Ground-state phase diagram of the Ising model on the square bilayer

The infinite square bilayer consists of the integer points (x, y, z) with z = 0 or 1, with metric R² = x² + y² + z². Each site has a spin σ = ±1, and H = Σ J σᵢσⱼ − Σ h σᵢ, counting each pair once, with couplings labelled by symmetry class.

class | R² | example | pairs per site
1 | 1 | (0,0,0) to (1,0,0), Δz = 0 | 2
1′ | 1 | (0,0,0) to (0,0,1), Δz = ±1 | 1/2
3 | 3 | (0,0,0) to (1,1,1) | 2

Bound the ground-state energy per site, E₀, for all real J₁, J₁′, J₃ and h.

With spatial averages M = ⟨σ⟩ and C = ⟨σᵢσⱼ⟩, the energy per site is E = −hM + 2J₁C₁ + (1/2)J₁′C₁′ + 2J₃C₃. An inequality that holds in every state of a small cluster can be averaged over all the cluster's symmetry images. That makes it a linear constraint on these moments in any configuration, periodic or not. Below, a, b, c, … are the values on a cluster's sites, in order, and brackets give the classes of their pairs. A star marks the image under reversal of all spins.

On the pair a (0,0,0), b (1,1,1) [in class 3], L₁ = ⟨(1−a)(1−b)⟩ = 1 − 2M + C₃ ≥ 0.
On (0,0,0), (0,0,1) [in class 1′], L₂ = ⟨(1−a)(1−b)⟩ = 1 − 2M + C₁′ ≥ 0.
On (0,0,0), (1,0,0) [in class 1], L₃ = ⟨(1−a)(1−b)⟩ = 1 − 2M + C₁ ≥ 0.
On the tetrahedron a (1,1,0), b (1,0,0), c (0,0,0), d (0,0,1) [ab, bc in class 1; cd in 1′; da in 3], one of a = b, b = c, c = d, d ≠ a must fail. Their failure rates obey 2(1 − C₁)/2 + (1 − C₁′)/2 + (1 + C₃)/2 ≥ 1, or L₄ = 2 − 2C₁ − C₁′ + C₃ ≥ 0.
On the tetrahedron a (0,0,0), b (1,0,0), c (1,1,0), d (0,0,1) [ab, bc in 1; da in 1′; cd in 3], one of a = b, b = c, c = d, d ≠ a must fail. Their failure rates obey 2(1 − C₁)/2 + (1 − C₃)/2 + (1 + C₁′)/2 ≥ 1, or L₅ = 2 − 2C₁ + C₁′ − C₃ ≥ 0.
On a (0,0,0), b (1,0,0), c (0,1,0), d (0,0,1), e (1,1,1) [ab, ac in 1; ad in 1′; bd, be, cd, ce in a further class 2, with R² = 2; bc, de in a further class 2′, with R² = 2; ae in 3], ⟨(2a+b+c−d+e−1)²⟩ = 9 − 8M + 8C₁ − 4C₁′ + 4C₃ ≥ 1, as the sum is odd, so L₆ = 2 − 2M + 2C₁ − C₁′ + C₃ ≥ 0.
On the sites of L₆, ⟨(2a+b+c+d−e−1)²⟩ = 9 − 8M + 8C₁ + 4C₁′ − 4C₃ ≥ 1, so L₇ = 2 − 2M + 2C₁ + C₁′ − C₃ ≥ 0.

These and their starred images, with the obvious 1 − C₁′ ≥ 0 and 1 − C₃ ≥ 0, enclose a polytope with 11 vertices, listed here up to reversal. As E is linear, its least value at a vertex bounds E₀ from below.

vertex | k with Lₖ = 0 | M | C₁ | C₁′ | C₃ | E
I | 1, 2, 3, 4, 5 | 1 | 1 | 1 | 1 | (4J₁ + J₁′ + 4J₃ − 2h)/2
II | 1, 1*, 2, 2*, 4, 5 | 0 | 1 | −1 | −1 | (4J₁ − J₁′ − 4J₃)/2
III | 1, 1*, 4, 6, 6* | 0 | 0 | 1 | −1 | (J₁′ − 4J₃)/2
IV | 2, 2*, 5, 7, 7* | 0 | 0 | −1 | 1 | (4J₃ − J₁′)/2
V | 3, 3*, 6, 6*, 7, 7* | 0 | −1 | 1 | 1 | (J₁′ + 4J₃ − 4J₁)/2
VI | 1, 1*, 2, 2*, 3, 3*, 6, 6*, 7, 7* | 0 | −1 | −1 | −1 | (−4J₁ − J₁′ − 4J₃)/2
VII | 1, 3, 6 | 1/2 | 0 | 1 | 0 | (J₁′ − h)/2
VIII | 2, 3, 7 | 1/2 | 0 | 0 | 1 | (4J₃ − h)/2

Periodic structures realize these:
I: σ = +1 everywhere.
II: σ = −1 only where z ≡ 1 mod 2 (2-site cell).
III: σ = −1 only where y ≡ 0 mod 2 (4-site cell).
IV: σ = −1 only where y + z ≡ 0 mod 2 (4-site cell).
V: σ = −1 only where x + y ≡ 0 mod 2 (4-site cell).
VI: σ = −1 only where x + y + z ≡ 0 mod 2 (4-site cell).
VII: σ = −1 only at (0,0,0), (0,0,1), with periods (2,0,0), (0,2,0) (8-site cell).
VIII: σ = −1 only at (0,0,0), (1,1,1), with periods (2,0,0), (0,2,0) (8-site cell).

As all 11 are realized, the bound is always exact. A realized vertex is a ground state wherever no adjacent vertex (in brackets) is lower, for example:
VI: 4J₁ + J₁′ + 4J₃ ≥ h (I), 4J₁ + J₁′ + 4J₃ + h ≥ 0 (I*), J₁ ≥ 0 (II), 2J₁ + J₁′ ≥ 0 (III), J₁ + 2J₃ ≥ 0 (IV), J₁′ + 4J₃ ≥ 0 (V), 4J₁ + 2J₁′ + 4J₃ ≥ h (VII), 4J₁ + 2J₁′ + 4J₃ + h ≥ 0 (VII*), 4J₁ + J₁′ + 8J₃ ≥ h (VIII), 4J₁ + J₁′ + 8J₃ + h ≥ 0 (VIII*).
VII: 4J₁ + 4J₃ ≥ h (I), h ≥ 4J₃ (III), 4J₃ + h ≥ 4J₁ (V), h ≥ 4J₁ + 2J₁′ + 4J₃ (VI).
VIII: 4J₁ + J₁′ ≥ h (I), h ≥ J₁′ (IV), J₁′ + h ≥ 4J₁ (V), h ≥ 4J₁ + J₁′ + 8J₃ (VI).

The last table starts from the box in which each moment has its own range, and admits the Lₖ by cluster size. It counts the region's vertices and those that a structure realizes. The searches whose results were kept took 0.01 s, with candidate clusters and inequalities already listed.

inequalities | vertices | realized | relative volume
none | 16 | 2 | 5.33
up to 2 sites | 9 | 5 | 1.33
up to 4 sites | 9 | 7 | 1.11
up to 5 sites | 11 | 11 | 1.00